A renormalized lower bound for the spin-1 Heisenberg chain with a field along x

Each site n ∈ ℤ has a spin Sₙ of length 1 (ħ = 1), and

H = Σₙ [Sₙ·Sₙ₊₁ − 1.5 Sˣₙ].

Bound the ground-state energy per site, e, by consistent marginals that a matrix-product tensor compresses.

Bounds are rounded outwards (lower ones down, upper ones up). Gaps come from the printed numbers.

Turning every second spin by π about x makes the summand SˣₙSˣₙ₊₁ − SʸₙSʸₙ₊₁ − SᶻₙSᶻₙ₊₁ − 1.5 Sˣₙ, and all below is in that frame. Take the matrix-product state with A(+) = [[12, −1], [1, 1]], A(0) = [[3, 6], [−6, 3]] and A(−) = [[0, 2], [−2, −3]]. On the entries 11, 12, 22 of a symmetric M, its transfer map M → ΣAMAᵀ is [[153, 12, 41], [−6, −20, 11], [41, −22, 19]], with leading eigenvalue 164.47. Contracting with the left and right fixed points [[0.779, 0.012], [0.012, 0.221]] and [[0.779, −0.012], [−0.012, 0.221]] (shown rounded) gives ⟨SˣₙSˣₙ₊₁⟩ = −0.11479, ⟨SʸₙSʸₙ₊₁⟩ = 0.28186, ⟨SᶻₙSᶻₙ₊₁⟩ = 0.69392 and ⟨Sˣₙ⟩ = 0.29057, so e ≤ −1.5264. Bond dimension χ = 48 gives e ≤ −1.5577. The best product state found has −1.2813, which puts the correlation energy at about 0.2764. Gaps to −1.5577, in brackets below, are fractions of that.

Minimizing the energy over density matrices of a window whose left and right marginals agree gives e ≥ −2.00001 on 2 sites (160%), −1.688 on 3 (47%), −1.62501 on 4 (24%) and −1.598 on 5 (15%), the last in 8 s.

Beyond four sites, keep only ω = (1⊗W⊗1)ρ(1⊗W⊗1)ᵀ, of side 9χ², where W sends the inner spins to the product of their matrices: ++ → [[143, −13], [13, 0]], +0 → [[42, 69], [−3, 9]], +− → [[2, 27], [−2, −1]], 0+ → [[42, 3], [−69, 9]], 00 → [[−27, 36], [−36, −27]], 0− → [[−12, −12], [−6, −21]], −+ → [[2, 2], [−27, −1]], −0 → [[−12, 6], [12, −21]], −− → [[−4, −6], [6, 5]], and so on. If R and L multiply in one more spin's matrix on the right and on the left, the next length's ω′ ⪰ 0 has tr_right ω′ = (1⊗R)ω(1⊗R)ᵀ and tr_left ω′ = (L⊗1)ω(L⊗1)ᵀ. The state is also averaged over the rotation by π about x, which the four-site ρ must respect. The true state meets all these conditions whatever the tensor, so each entry below is a lower bound on e. A column ends when it stalls, closes the gap or grows costly.

sites | side of ρ | the tensor above | a χ = 3 tensor with energy −1.5482
6 | 729 | −1.589 (11%), 0.4 s | −1.584 (9.5%), 2 s
8 | 6561 | −1.582 (8.8%), 0.5 s | −1.576 (6.6%), 4 s
12 | 3¹² | −1.580 (8.1%), 0.8 s | −1.570 (4.5%), 8 s
16 | 3¹⁶ | −1.580 (8.1%), 0.9 s | −1.5676 (3.6%), 12 s
24 | 3²⁴ | not run | −1.5672 (3.4%), 24 s

Compression leaves a gap of 0.0095 at best in this table, 4.2 times smaller than the 0.0403 of five full sites. A random χ = 2 tensor gives −1.595 (13%) on 12 sites. Altogether −1.5672 ≤ e ≤ −1.5577. The lower bound comes from the table's entry for 24 sites and χ = 3, and the upper from the state with χ = 48, by separate certificates that are not printed.

uncertified mean, in the turned frame | optimum on 24 sites, χ = 3 | a trial state of large χ
SˣₙSˣₙ₊₁ | −0.1968 | −0.1836
SʸₙSʸₙ₊₁ | 0.4849 | 0.4759
SᶻₙSᶻₙ₊₁ | 0.4992 | 0.5028
Sˣₙ | 0.2574 | 0.2637